Quantum bond vibrations in a C₂₁H₁₅⁺ skeleton with two six-membered rings, one seven-membered ring and one eight-membered ring

In a Su–Schrieffer–Heeger model without Coulomb terms, 20 π electrons in all, each of spin ½, move on 21 carbon atoms, bonded along 1–2–3–4–5–6–1, 3–12–11–10–9–8–7–4, 9–17–18–19–20–21–16–17, 10–13–14–15–16. The one-electron matrix h has −t on each of the 24 bonds, and each t is the coordinate of its own untruncated oscillator, with the potential (t − 1)²/κ and the quantum ω. In units of an unstrained bond's hopping, κ = 0.6 and ω = 0.1. Enclose the ground energy E, counted from the free oscillators' zero-point energy.

Bounds are rounded outwards (lower ones down, upper ones up), and both terms of a bond's energy are rounded so as to lower it. The tables' gaps come from the printed numbers.

At t = 1, det(x + h) = x²¹ − 24x¹⁹ + 243x¹⁷ − 1360x¹⁵ − 2x¹⁴ + 4634x¹³ + 26x¹² − 9977x¹¹ − 130x¹⁰ + 13613x⁹ + 326x⁸ − 11444x⁷ − 438x⁶ + 5514x⁵ + 306x⁴ − 1288x³ − 96x² + 87x + 8. The occupied Hückel levels are −2.427, −2.229, −1.882, −1.626, −1.483, −1.325, −1.167, −0.921, −0.854, −0.333, which before rounding give −28.492. A Lewis structure that doubles 2–3, 4–7, 5–6, 8–9, 10–13, 11–12, 14–15, 16–21, 17–18, 19–20, at t = 1.6, gives E ≤ −10·2.6 = −26.

At any geometry the electrons' energy is at least −tr|X| − μ, with X = h − μ, and tr|X| ≤ tr(A + XA⁻¹X)/2 for every matrix A > 0. That is quadratic in the t's, so H lies above a set of softened harmonic oscillators. For μ = 0 and a diagonal A, each atom adds −A/2. A bond gains −ct², with c the mean of 1/A on its two atoms, and its ground energy is −c/(1 − κc) + (ω/2)(√(1 − κc) − 1).
A = 2.1, as in McClelland's bound, gives E ≥ −21·1.05 − 24(0.6667 + 0.0078) = −38.238. Better, take A = 2 on the 15 atoms with two bonds and 2.4 on the six atoms with three bonds:
ten bonds of type 2–2: c = 1/2, 1 − κc = 7/10, energy −0.7143 − 0.0082
ten bonds of type 2–3: c = 11/24, 1 − κc = 29/40, energy −0.6322 − 0.0075
four bonds of type 3–3: c = 5/12, 1 − κc = 3/4, energy −0.5556 − 0.0067
So E ≥ −(15·2 + 6·2.4)/2 − 10·0.7225 − 10·0.6397 − 4·0.5623 = −38.0712.

From above, relaxing the bonds to t = 1 + κp, with p the bond order, moves the levels to −3.24, −3.01, −2.55, −2.23, −2.05, −1.79, −1.57, −1.29, −1.22, −0.59, at an elastic cost of 5.303. From the unrounded levels, that determinant gives E ≤ −33.758, and mixing in states with one phonon and one electron–hole pair gives E ≤ −33.829 (40 ms). The unrounded levels' HOMO–LUMO gap goes from 0.427 to 0.798. The tables give upper minus lower bound relative to the upper bound's gain over Hückel, here 5.337. The choice A = |X|, with μ at the Fermi level, makes the inequality exact at one geometry. At the relaxed one its diagonal is 1.84, 1.81, 2.08, 2.09, 1.80, 1.84, 1.72, 1.78, 1.98, 2.06, 1.76, 1.75, 1.72, 1.83, 1.71, 2.11, 2.09, 1.80, 1.84, 1.84, 1.79. The first two rows are worked above, and each later bound is a separate certificate with a full matrix A.
A | E ≥ | gap
a number | −38.238 | 83%
by number of bonds | −38.0712 | 79%
|X| with every t ≈ 1.36 | −35.215 | 26%
|X| at the relaxed geometry | −34.085 | 4.8%
optimized (40 ms) | −34.076 | 4.6%

At the relaxed geometry the comparison potential touches the true one and is convex, so for classical nuclei that geometry is the global minimum (to 10⁻⁶ in energy). The optimized A leaves frequencies of 0.56 to 0.86 times ω. Against the determinant it loses 0.318, 2.5% of that in the potential's minimum and 97.5% in zero-point energy, while the phonon admixture gains 0.071. Uncertified:
bonds | Hückel p | relaxed t | mean t in the lower bound
1–2 | 0.65 | 1.39 | 1.39
1–6 | 0.66 | 1.40 | 1.39
2–3 | 0.63 | 1.39 | 1.38
3–4 | 0.54 | 1.34 | 1.33
3–12 | 0.42 | 1.21 | 1.23
4–5, 10–13 | 0.62 | 1.38 | 1.37
4–7 | 0.43 | 1.22 | 1.24
5–6 | 0.66 | 1.39 | 1.40
7–8 | 0.78 | 1.50 | 1.48
8–9 | 0.48 | 1.26 | 1.27
9–10 | 0.52 | 1.33 | 1.31
9–17 | 0.50 | 1.31 | 1.30
10–11 | 0.43 | 1.22 | 1.23
11–12 | 0.81 | 1.52 | 1.50
13–14 | 0.61 | 1.36 | 1.36
14–15 | 0.69 | 1.42 | 1.42
15–16 | 0.53 | 1.32 | 1.31
16–17 | 0.50 | 1.30 | 1.30
16–21 | 0.57 | 1.33 | 1.33
17–18 | 0.58 | 1.33 | 1.34
18–19, 20–21 | 0.71 | 1.44 | 1.43
19–20 | 0.61 | 1.35 | 1.35

one change | range of relaxed t | E ≥, relaxed A | E ≥, optimized A | E ≤ | gap
ω = 0.03 | as above | −33.857 | −33.856 | −33.780 | 1.4%
ω = 0.3 | as above | −34.738 | −34.670 | −33.950 | 13%
ω = 0.5 | as above | −35.391 | −35.225 | −34.050 | 21%
ω = 1 | as above | −37.023 | −36.507 | −34.247 | 39%
κ = 0.1 | 1.04 to 1.08 | −29.432 | −29.431 | −29.380 | 5.7%
κ = 0.2 | 1.08 to 1.17 | −30.367 | −30.365 | −30.268 | 5.5%
κ = 0.3 | 1.12 to 1.25 | −31.300 | −31.296 | −31.157 | 5.2%
κ = 1.2 | 1.36 to 2.08 | unstable | −39.622 | −39.203 | 3.9%
κ = 1.5 | 1.43 to 2.37 | unstable | −42.403 | −41.906 | 3.7%